Handy–Bessis bounds for a superconducting island with Josephson energy −8 cos φ − 3 sin φ − 2 cos 2φ + 10 sin 2φ

A superconducting island has H = 4n² + V in units of its charging energy e²/2C, with V = −8 cos φ − 3 sin φ − 2 cos 2φ + 10 sin 2φ. The phase φ has period 2π, and n = −i d/dφ counts Cooper pairs, with no cut-off. V has a local minimum of −15.1 at φ ≈ −0.522; a local minimum of −6.66 at φ ≈ 2.25; a local maximum of 3.08 at φ ≈ 1.01; a local maximum of 17.8 at φ ≈ −2.35. Bound the lowest level, E₀.

Bounds, including derived ones, are rounded outwards (lower ones down, upper ones up). Widths come from the printed numbers.

The lowest state has no node, so cₜ = ∫ψ cos tφ dφ and sₜ = ∫ψ sin tφ dφ are the moments of a positive measure. For a test function h, (H − E)h = R with
  R = −4h″ + (−8 cos φ − 3 sin φ − 2 cos 2φ + 10 sin 2φ − E)h.
At E = E₀, ∫Rψ dφ = 0. Taking h = cos tφ and sin tφ gives
  −cₜ₊₂ − 4cₜ₊₁ + [4t² − E]cₜ − 4cₜ₋₁ − cₜ₋₂ + 5sₜ₊₂ − 1.5sₜ₊₁ + 1.5sₜ₋₁ − 5sₜ₋₂ = 0
  −5cₜ₊₂ + 1.5cₜ₊₁ − 1.5cₜ₋₁ + 5cₜ₋₂ − sₜ₊₂ − 4sₜ₊₁ + [4t² − E]sₜ − 4sₜ₋₁ − sₜ₋₂ = 0
With c₀ = 1, in terms of E, c₁, s₁ and c₂,
  s₂ = 0.1E + 0.8c₁ + 0.3s₁ + 0.2c₂
  s₃ = (370 + 7E − 144c₁ + 100Ec₁ − 379s₁ − 20Es₁ + 444c₂)/520
  c₃ = (−230 − 43E + 216c₁ − 20Ec₁ + 471s₁ − 100Es₁ − 16c₂)/520
  s₄ = (775 − 34E − 26E² + 10208c₁ − 248Ec₁ + 2658s₁ − 1188Es₁ − 19363c₂ + 1248Ec₂)/6760
  c₄ = (3720 + 3859E − 260E² + 31152c₁ − 4300Ec₁ + 12657s₁ − 700Es₁ + 7038c₂ − 1040Ec₂)/13520

Their Toeplitz matrix must be positive. Where that fails, some h has R > 0, which the integral above forbids at E₀. At E = −10,
  h = 8.2 + 1.5 sin φ + cos 2φ − 4 sin 2φ
  h″ = −1.5 sin φ − 4 cos 2φ + 16 sin 2φ
  R = 58.75 − 56.1 cos φ + 15.4 sin φ + 11.85 cos 2φ − 28 sin 2φ − 17.5 cos 3φ + 13 sin 3φ + 19 cos 4φ + 9 sin 4φ
R is positive, with minimum 1.2 at φ ≈ −0.438. As h > 0 too, the local energy E + R/h exceeds E, and E₀ > −10 (Barta).
At E = −7.4,
  h = 41.3 + 33 cos φ − 6 sin φ + 10 cos 2φ − 18 sin 2φ + cos 3φ − 5 sin 3φ − cos 4φ − 2 sin 4φ
  h″ = −33 cos φ + 6 sin φ − 40 cos 2φ + 72 sin 2φ − 9 cos 3φ + 45 sin 3φ + 16 cos 4φ + 32 sin 4φ
  R = 82.62 − 56.2 cos φ + 53.7 sin φ + 4.9 cos 2φ − 5.2 sin 2φ − 19.6 cos 3φ + 17.5 sin 3φ − 2.9 cos 4φ − 56.3 sin 4φ + 25 cos 5φ + 19.5 sin 5φ + 11 cos 6φ − 3 sin 6φ
R is positive, with minimum 1.0 at φ ≈ 0.433. Also h > 0, so E₀ > −7.4.
At E = −6.2,
  h = −21.5 − 50 cos φ + 25.5 sin φ − 10 cos 2φ + 13 sin 2φ + 7 sin 3φ + cos 4φ + 2 sin 4φ
  h″ = 50 cos φ − 25.5 sin φ + 40 cos 2φ − 52 sin 2φ − 63 sin 3φ − 16 cos 4φ − 32 sin 4φ
  R = 103.45 − 105 cos φ + 26.1 sin φ + 57.75 cos 2φ + 11.6 sin 2φ − 25 cos 3φ − 23.6 sin 3φ + 25.7 cos 4φ + 49.4 sin 4φ − 36 cos 5φ − 16.5 sin 5φ − 11 cos 6φ + 3 sin 6φ
R is positive, with minimum 0.61 at φ ≈ −1.08. Here h changes sign at φ ≈ −2.25 and 1.33. Kept only where h < 0, so that hR < 0, the test function is a trial state of energy below E, so E₀ < −6.2.
The table has the best bounds found as more moments are used, each with an exactly checked h. Diagonalization guides the search for E. The interval's width is relative to the first excitation energy, E₁ − E₀ ≈ 7.09.

moments up to | matrix size | E₀ | width | seconds
harmonic 2 | 3 | [−15.2, 18.0] | 4.7 | 0.04
harmonic 4 | 5 | [−9.4, 1.4] | 1.5 | 0.04
harmonic 6 | 7 | [−7.25, −6.40] | 0.12 | 0.06
harmonic 8 | 9 | [−6.878, −6.839] | 0.0055 | 0.08
harmonic 10 | 11 | [−6.85947, −6.85851] | 1.4×10⁻⁴ | 0.1
harmonic 12 | 13 | [−6.858999, −6.858984] | 2.1×10⁻⁶ | 0.2
harmonic 14 | 15 | [−6.85899166, −6.85899150] | 2.3×10⁻⁸ | 0.2

Perturbation theory about the free island multiplies its lowest state by 1 + h₁ + h₂ + …, with
  h₁ = 2 cos φ + 0.75 sin φ + 0.125 cos 2φ − 0.625 sin 2φ
  h₂ = (−1260 cos φ − 7740 sin φ + 990 cos 2φ + 864 sin 2φ + 460 cos 3φ − 740 sin 3φ − 108 cos 4φ − 45 sin 4φ)/2304
Its partial sums, of the terms as rounded, compare with the best bounds on E₀ as follows.

order | energy term | sum | (sum − nearer bound)/(E₁ − E₀)
0 and 1 | 0 | 0 | 0.97
2 | −99/8 ≈ −12.38 | −12.38 | −0.78
3 | 555/64 ≈ 8.67 | −3.71 | 0.44
4 | 21347/9216 ≈ 2.32 | −1.39 | 0.77
5 | ≈ −45.86 | −47.25 | −5.7
6 | ≈ 92.74 | 45.49 | 7.4

Let E* be the lowest level for V = −8 cos φ − 1.5 sin φ − 2 cos 2φ + 10 sin 2φ. With test functions h,
  R = −4h″ + (−8 cos φ − 1.5 sin φ − 2 cos 2φ + 10 sin 2φ − E)h
  −cₜ₊₂ − 4cₜ₊₁ + [4t² − E]cₜ − 4cₜ₋₁ − cₜ₋₂ + 5sₜ₊₂ − 0.75sₜ₊₁ + 0.75sₜ₋₁ − 5sₜ₋₂ = 0
  −5cₜ₊₂ + 0.75cₜ₊₁ − 0.75cₜ₋₁ + 5cₜ₋₂ − sₜ₊₂ − 4sₜ₊₁ + [4t² − E]sₜ − 4sₜ₋₁ − sₜ₋₂ = 0
  s₂ = 0.1E + 0.8c₁ + 0.15s₁ + 0.2c₂
  s₃ = (1540 − 2E − 816c₁ + 400Ec₁ − 1603s₁ − 80Es₁ + 1656c₂)/2080
  c₃ = (−620 − 166E + 912c₁ − 80Ec₁ + 2151s₁ − 400Es₁ − 352c₂)/2080
At E = −11,
  h = 39 + 7 sin φ + cos 2φ − 20 sin 2φ
  h″ = −7 sin φ − 4 cos 2φ + 80 sin 2φ
  R = 322.75 − 266 cos φ + 134.25 sin φ − 45.75 cos 2φ − 178 sin 2φ − 54 cos 3φ + 72.25 sin 3φ + 99 cos 4φ + 25 sin 4φ
R is positive, with minimum 6.2 at φ ≈ −0.423. Also h > 0, so E* > −11.
Moments up to harmonic 14 put E* in [−7.42281039, −7.42281022], and E* − E₀ in [−0.56381889, −0.56381856].